Ternary alloy on the pyrochlore lattice: how to share the energy among clusters

The infinite pyrochlore lattice has sites (0,0,0), (1,1,0), (1,0,1), (0,1,1), repeated with periods (2,2,0), (2,0,2) and (0,2,2), with metric R² = x² + y² + z². Each site holds an atom X, Y or Z. An X or Y has the energy −μ, and a pair of them has V, labelled by its symmetry class and species. Z has no energy.

class | R² | example | pairs per site
1 | 2 | (0,0,0) to (1,1,0) | 3

Bound the ground-state energy per site, E₀, for (V₁_XX, V₁_YY, V₁_XY, μ_X, μ_Y) = (6, 4, 2, 10, 5), (3, 3, −1, 1, 6) and (5, 5, −1, 12, 5).

With θ and P the fractions of sites and of ordered pairs that hold those species, the energy per site is E = 3V₁_XX P₁_XX + 3V₁_YY P₁_YY + 6V₁_XY P₁_XY − μ_X θ_X − μ_Y θ_Y. If a cluster's energy ε averages to E over its symmetry images, then E₀ ≥ min ε. Equal shares divide each coefficient by the number of such terms in the cluster. Optimized shares, from a linear program, move weight between terms that are congruent under the lattice's symmetries. Consistent marginals also allow differences of congruent products that are not in H, which average to zero too. Every bound is checked exactly on all states. The clusters need not be nested, and a site's letter also stands for its value.

sites | cluster | terms in θ_X, θ_Y, P₁_XX, P₁_YY, P₁_XY | states up to symmetry
4 | a (0,0,0), b (1,1,0), c (1,0,1), d (0,1,1) | 4, 4, 6, 6, 12 | 15
6 | a (2,1,−1), b (1,2,−1), c (0,0,0), d (2,2,0), e (1,0,1), f (0,1,1) | 6, 6, 6, 6, 12 | 92
7 | a (2,1,−1), b (1,2,−1), c (0,0,0), d (1,1,0), e (2,2,0), f (1,0,1), g (0,1,1) | 7, 7, 12, 12, 24 | 276
8 | a (3,−1,0), b (4,0,0), c (1,1,0), d (2,2,0), e (2,−1,1), f (1,0,1), g (4,1,1), k (3,2,1) | 8, 8, 8, 8, 16 | 873

The 4-site cluster can be checked by hand. The table below lists its states up to symmetry, with their sums of the terms in θ_X, θ_Y, P₁_XX, P₁_YY, P₁_XY, and their energies.
For (6, 4, 2, 10, 5), equal shares for (θ_X, θ_Y, P₁_XX, P₁_YY, P₁_XY) are (−5/2, −5/4, 3, 2, 1), which gives ε₁ ≥ −11/4.
For (3, 3, −1, 1, 6), equal shares are (−1/4, −3/2, 3/2, 3/2, −1/2), which gives ε₂ ≥ −11/4.
For (5, 5, −1, 12, 5), equal shares are (−3, −5/4, 5/2, 5/2, −1/2), which gives ε₃ ≥ −23/4.

abcd | sums of its terms | 4ε₁ | 4ε₂ | 4ε₃
ZZZZ | 0, 0, 0, 0, 0 | 0 | 0 | 0
ZZZX | 1, 0, 0, 0, 0 | −10 | −1 | −12
ZZZY | 0, 1, 0, 0, 0 | −5 | −6 | −5
ZZXX | 2, 0, 1, 0, 0 | −8 | 4 | −14
ZZXY | 1, 1, 0, 0, 1 | −11 | −9 | −19
ZZYY | 0, 2, 0, 1, 0 | −2 | −6 | 0
ZXXX | 3, 0, 3, 0, 0 | 6 | 15 | −6
ZXXY | 2, 1, 1, 0, 2 | −5 | −6 | −23
ZXYY | 1, 2, 0, 1, 2 | −4 | −11 | −16
ZYYY | 0, 3, 0, 3, 0 | 9 | 0 | 15
XXXX | 4, 0, 6, 0, 0 | 32 | 32 | 12
XXXY | 3, 1, 3, 0, 3 | 13 | 3 | −17
XXYY | 2, 2, 1, 1, 4 | 6 | −10 | −22
XYYY | 1, 3, 0, 3, 3 | 11 | −7 | −3
YYYY | 0, 4, 0, 6, 0 | 28 | 12 | 40

For (6, 4, 2, 10, 5), take species Y at (1,1,0); species X at (1,0,1); otherwise species Z, with periods (2,2,0), (2,0,2), (0,2,2) (4-site cell). Its moments (θ_X, θ_Y, P₁_XX, P₁_YY, P₁_XY) are (1/4, 1/4, 0, 0, 1/12), so E₀ ≤ −11/4. The table gives a lowest state of each cluster under equal shares, and its lower bounds. Gaps, in brackets, are relative to the ordering energy (a uniformly random configuration’s energy minus this one’s), −1/3 + 11/4 = 29/12. An entry “same” repeats the bound to its left.

sites | lowest state | equal | optimized | marginals
4 | ZZXY | −11/4 | same | same
6 | ZZZXZX | −10/3 (24%) | same | same
7 | ZXZZYXY | −23/7 (22%) | −11/4 | same
8 | ZXXZXZZX | −5 (93%) | same | −25/6 (59%)

So E₀ = −11/4. On 7 sites equal shares pick ZXZZYXY, which, averaged over the cluster's symmetries, gives ⟨dˣ⟩ = 0 but ⟨aˣ⟩ = 1/3 (aˣ is 1 if a holds X, and otherwise 0), although these are congruent. On 8 sites optimized shares still allow ZXXZXZZX, which gives ⟨aˣkˣ⟩ = 0 but ⟨aˣdˣ⟩ = 1/2.

For (3, 3, −1, 1, 6), take species X at (1,0,1); species Z at (0,0,0); otherwise species Y, with periods (2,2,0), (2,0,2), (0,2,2) (4-site cell). Its moments are (1/4, 1/2, 0, 1/6, 1/6), so E₀ ≤ −11/4. Gaps, in brackets, are relative to the ordering energy, −1 + 11/4 = 7/4.

sites | lowest state | equal | optimized | marginals
4 | ZXYY | −11/4 | same | same
6 | ZXZYXY | −10/3 (33%) | same | same
7 | XYXZYYY | −45/14 (27%) | −11/4 | same
8 | XYYXYXXY | −13/2 (214%) | same | −59/12 (124%)

So E₀ = −11/4. On 7 sites equal shares pick XYXZYYY, which gives ⟨dʸ⟩ = 0 but ⟨aʸ⟩ = 2/3. On 8 sites optimized shares still allow XYYXYXXY, which gives ⟨aʸeˣkˣ⟩ = 1/2 but ⟨aʸdˣeˣ⟩ = 0.

For (5, 5, −1, 12, 5), take species Y at (0,1,1); species Z at (0,0,0); otherwise species X, with periods (2,2,0), (2,0,2), (0,2,2) (4-site cell). Its moments are (1/2, 1/4, 1/6, 0, 1/6), so E₀ ≤ −23/4. Gaps, in brackets, are relative to the ordering energy, −3 + 23/4 = 11/4.

sites | lowest state | equal | optimized | marginals
4 | ZXXY | −23/4 | same | same
6 | ZXZYXY | −20/3 (33%) | same | same
7 | XXXZYXY | −95/14 (38%) | −23/4 | same
8 | XYYXYXXY | −23/2 (209%) | same | −109/12 (121%)

So E₀ = −23/4. On 8 sites optimized shares still allow XYYXYXXY, which gives ⟨aʸdˣkʸ⟩ = 0 but ⟨aʸdʸeˣ⟩ = 1/2.

The linear programs for the two largest clusters took 0.1 s on 7 sites and 0.3 s on 8 sites.